Casimir bounds for Fe₁₅Gd as a trivalent cage of 3 triangles, 3 quadrilaterals, 1 hexagon and 3 heptagons

Sites 1…5, 7…16 are Fe³⁺ (s = 5/2); site 6 is Gd³⁺ (s = 7/2). H = Σ J Sᵢ·Sⱼ over 24 bonds (model values, cm⁻¹):
J = 50 on 1–2, 2–10, 3–13, 4–5, 7–9, 8–11, 11–12, 13–14, 15–16
J = 20 on 1–4, 1–5, 2–3, 3–4, 7–8, 8–9, 9–10, 10–11, 12–13, 12–15, 14–15, 14–16
J = 1 on 5–6, 6–7, 6–16
Bound E₀, the lowest of its 3.8×10¹² energies, by splitting H into solvable pieces.

Bounds, including those in the coupled state's steps, are rounded outwards (lower ones down, upper ones up). Gaps, the slack and its shares come from the printed numbers.

If H is a sum of pieces, E₀ is at least the sum of their lowest eigenvalues. S(A) sums the spins on the sites A, so S(A)² = Σ s(s+1) + 2Σ Sᵢ·Sⱼ. Two such spins of sizes a and b, coupled to c (written a ⊗ b → c), have S(A)·S(B) = [c(c+1) − a(a+1) − b(b+1)]/2. Images are under the 3 symmetries generated by (1 8 14)(2 11 13)(3 10 12)(4 9 15)(5 7 16).

Minimizing each bond, E₀ ≥ −9×50×(5/2)×(5/2 + 1) − 12×20×(5/2)×(5/2 + 1) − 3×(5/2)×(7/2 + 1) = −6071.25. That would need S₁·S(2,4,5) = −3×8.75 = −26.25, below its minimum −21.25.

A star is a site with some of its neighbours. A linear program shares the couplings among stars:
  20 S₂·S(1,3,10) ≥ −20×(5/2)×(15/2 + 1) = −425; likewise S₁₁·S(8,10,12) and S₁₃·S(3,12,14)
  20 S₄·S(1,3,5) ≥ −20×(5/2)×(15/2 + 1) = −425; likewise S₉·S(7,8,10) and S₁₅·S(12,14,16)
  S₅·S(1,4,6) ≥ −(5/2)×(17/2 + 1) = −23.75; likewise S₇·S(6,8,9) and S₁₆·S(6,14,15)
  30 S₂·S(1,10) ≥ −30×(5/2)×(5 + 1) = −450; likewise S₁₁·S(8,12) and S₁₃·S(3,14)
  19 S₅·S(1,4) ≥ −19×(5/2)×(5 + 1) = −285; likewise S₇·S(8,9) and S₁₆·S(14,15)
  10 S₄·S₅ ≥ −10×(5/2)×(5/2 + 1) = −87.5; likewise S₇·S₉ and S₁₅·S₁₆
Pairs in several pieces get their full J: 30 + 20 = 50 on 1–2, 2–10; 19 + 1 = 20 on 1–5; 20 + 19 + 10 + 1 = 50 on 4–5 (and pairs equivalent by symmetry). So E₀ ≥ −3×425 − 3×425 − 3×23.75 − 3×450 − 3×285 − 3×87.5 = −5088.75. No weights do better: ⟨Sᵢ·Sⱼ⟩ = −8.75 on 1–2, 4–5, 5–6, 6–7, 6–16, 7–9, 8–11, 13–14, 15–16; −6.25 on 1–4, 1–5, 2–3, 2–10, 3–4, 3–13, 7–8, 8–9, 9–10, 10–11, 11–12, 12–13, 12–15, 14–15, 14–16 obeys all such inequalities at this energy. But it makes S(1,4,5)² = 26.25 + 2×(−2×6.25 − 8.75) = −16.25, below its minimum 0.75.

Adding triangles:
  20 S₂·S(1,3,10) ≥ −20×(5/2)×(15/2 + 1) = −425; likewise S₁₁·S(8,10,12) and S₁₃·S(3,12,14)
  10 S(1,4,5)² ≥ 10×(1/2)×(3/2) = 7.5; likewise S(7,8,9)² and S(14,15,16)²
  30 S₂·S(1,10) ≥ −30×(5/2)×(5 + 1) = −450; likewise S₁₁·S(8,12) and S₁₃·S(3,14)
  20 S₄·S(3,5) ≥ −20×(5/2)×(5 + 1) = −300; likewise S₉·S(7,10) and S₁₅·S(12,16)
  S₅·S(4,6) ≥ −(5/2)×(6 + 1) = −17.5; likewise S₇·S(6,9) and S₁₆·S(6,15)
  9 S₄·S₅ ≥ −9×(5/2)×(5/2 + 1) = −78.75; likewise S₇·S₉ and S₁₅·S₁₆
Pairs in several pieces get their full J: 30 + 20 = 50 on 1–2, 2–10; 2×20 + 9 + 1 = 50 on 4–5 (and pairs equivalent by symmetry). Subtract the squares' s(s+1) terms, 90×8.75 = 787.5. So E₀ ≥ −3×425 + 3×7.5 − 3×450 − 3×300 − 3×17.5 − 3×78.75 − 787.5 = −4578.75. Bicliques such as S(1,3)·S(2,4) gain nothing.

S(A)², S(B)² and S(A)·S(B) commute, so mixed pieces are solvable too, bonded or not:
  20 S₂·S(1,3,10) ≥ −20×(5/2)×(15/2 + 1) = −425; likewise S₁₁·S(8,10,12) and S₁₃·S(3,12,14)
  S₆·S(5,7,16) ≥ −(7/2)×(15/2 + 1) = −29.75
  20 S₁·S(4,5) + 17.5 S(4,5)² is least at 5/2 ⊗ 2 → 1/2: 20×(−7) + 17.5×6 = −35 [3 images]
  30 S₂·S(1,10) ≥ −30×(5/2)×(5 + 1) = −450; likewise S₁₁·S(8,12) and S₁₃·S(3,14)
  15 S₄·S(3,5) ≥ −15×(5/2)×(5 + 1) = −225; likewise S₉·S(7,10) and S₁₅·S(12,16)
  5 S₃·S₄ ≥ −5×(5/2)×(5/2 + 1) = −43.75; likewise S₉·S₁₀ and S₁₂·S₁₅
Pairs in several pieces get their full J: 30 + 20 = 50 on 1–2, 2–10; 15 + 5 = 20 on 3–4; 35 + 15 = 50 on 4–5 (and pairs equivalent by symmetry). Subtract the squares' s(s+1) terms, 105×8.75 = 918.75. So E₀ ≥ −3×425 − 29.75 − 3×35 − 3×450 − 3×225 − 3×43.75 − 918.75 = −4484.75.

Any state's mean energy bounds E₀ from above. A collinear state with 2, 4, 6, 9, 11, 13, 15 down frustrates 1–5, 7–8, 14–16 and gives −9×312.5 − 9×125 − 3×8.75 + 3×125 = −3588.75. In a coupled state Sᵢ acts as gᵢS(A) (projection theorem), with g = 1 at first. Joining A to B adds the energy K times the product S(A)·S(B), where K = Σ J gᵢgⱼ over the bonds between them:
  Align S(1,10) to 5: g = 1/2.
  Align S(3,14) to 5: g = 1/2.
  Align S(6,9) to 6: g = 5/12 for s = 5/2 and 7/12 for s = 7/2.
  Align S(8,12) to 5: g = 1/2.
  S(3,14) with S₁₃, 5 ⊗ 5/2 → 5/2: product (8.75 − 30 − 8.75)/2 = −15, K = 2×50×(1/2) = 50, energy −750; g scales by (30 − 15)/8.75 = 12/7 and −5/7.
  S(6,9) with S₇, 6 ⊗ 5/2 → 7/2: product (15.75 − 42 − 8.75)/2 = −17.5, K = 1×(7/12) + 50×(5/12) = 257/12, energy −8995/24; g scales by (42 − 17.5)/15.75 = 14/9 and −5/9.
  S(6,7,9) with S₁₅, 7/2 ⊗ 5/2 → 6: product (42 − 15.75 − 8.75)/2 = 8.75, K = 0, energy 0; g scales by (15.75 + 8.75)/42 = 7/12 and 5/12.
  S(6,7,9,15) with S₁₆, 6 ⊗ 5/2 → 7/2: product (15.75 − 42 − 8.75)/2 = −17.5, K = 1×(343/648) + 50×(5/12) = 13843/648, energy < −373.84; g scales by (42 − 17.5)/15.75 = 14/9 and −5/9.
  S(1,10) with S(3,13,14), 5 ⊗ 5/2 → 15/2: product (63.75 − 30 − 8.75)/2 = 12.5, K = 0, energy 0; g scales by (30 + 12.5)/63.75 = 2/3 and 1/3.
  S(1,3,10,13,14) with S₂, 15/2 ⊗ 5/2 → 5: product (30 − 63.75 − 8.75)/2 = −21.25, K = 2×50×(1/3) + 20×(2/7) = 820/21, energy −17425/21; g scales by (63.75 − 21.25)/30 = 17/12 and −5/12.
  S(1,2,3,10,13,14) with S(8,12), 5 ⊗ 5 → 10: product (110 − 30 − 30)/2 = 25, K = 20×(−85/252)×(1/2) = −425/126, energy < −84.32; g scales by 1/2 and 1/2.
  S(1,2,3,8,10,12,13,14) with S(6,7,9,15,16), 10 ⊗ 7/2 → 13/2: product (48.75 − 110 − 15.75)/2 = −38.5, K = 20×(−245/486)×(1/4) + 20×(1/4)×(1715/2916) + 20×(17/72)×(1715/2916) + 20×(1/4)×(35/54) + 20×(17/84)×(35/54) + 20×(−5/9)×(17/84) > 6.8129, energy < −262.29; g scales by (110 − 38.5)/48.75 = 22/15 and −7/15.
  S(1,2,3,6…10,12…16) with S₁₁, 13/2 ⊗ 5/2 → 4: product (20 − 48.75 − 8.75)/2 = −18.75, K = 2×50×(11/30) + 20×(187/540) = 1177/27, energy −29425/36; g scales by (48.75 − 18.75)/20 = 3/2 and −1/2.
  S(1,2,3,6…16) with S₅, 4 ⊗ 5/2 → 13/2: product (48.75 − 20 − 8.75)/2 = 10, K = 20×(187/360) + 1×(−16807/29160) < 9.8126, energy < 98.13; g scales by (20 + 10)/48.75 = 8/13 and 5/13.
  S(1,2,3,5…16) with S₄, 13/2 ⊗ 5/2 → 4: product (20 − 48.75 − 8.75)/2 = −18.75, K = 20×(187/585) + 20×(374/1365) + 50×(5/13) = 25474/819, energy < −583.19.
So E₀ ≤ −750 − 8995/24 − 373.84 − 17425/21 − 84.32 − 262.29 − 29425/36 + 98.13 − 583.19 < −3977.4, with S = 4.

method | certified E₀ | relative gap to −4152.4
24 bonds | ≥ −6071.3 | 46%
+ 64 stars | ≥ −5088.8 | 23%
+ 3 triangles | ≥ −4578.8 | 10%
+ 3 bicliques | ≥ −4578.8 | 10%
16 pieces as above | ≥ −4484.8 | 8.0%
best mixed pieces found on pairs, ≤ 6 connected sites, stars or bicliques (2 s) | ≥ −4429.8 | 6.7%
SDP, ⟨O†O⟩ ≥ 0 for O linear in the spins (40 moments, <0.1 s) | ≥ −5026.3 | 21%
SDP, O quadratic (2460 moments, 15 s) | ≥ −4175.6 | 0.56%
collinear | ≤ −3588.7 | 14%
coupled | ≤ −3977.4 | 4.2%
matrix-product state (80 multiplets kept, S = 4, 13 s) | ≤ −4152.4 | 0

Uncertified ⟨Sᵢ·Sⱼ⟩, averaged over images, in the matrix-product state (coupled state in brackets): −7.50 (−7.15) on 1–2, −5.43 (−5.57) on 1–4, 5.01 (4.79) on 1–5, −5.92 (−5.59) on 2–3, −7.08 (−7.15) on 2–10, −5.91 (−5.57) on 3–4, −8.03 (−7.26) on 4–5, −8.32 (−8.41) on 5–6. The last split's slack, −4152.4 + 4484.75 = 332.35, divides among its pieces by how far their means in that state (from unrounded correlations) exceed their minima:
piece | mean | minimum | share with images
20 S₁·S(4,5) + 17.5 S(4,5)² | 16.7 | −35 | 47%
15 S₄·S(3,5) | −209 | −225 | 14%
20 S₂·S(1,3,10) | −410 | −425 | 14%
5 S₃·S₄ | −29.5 | −43.75 | 13%
30 S₂·S(1,10) | −437.6 | −450 | 11%
S₆·S(5,7,16) | −25.0 | −29.75 | 1%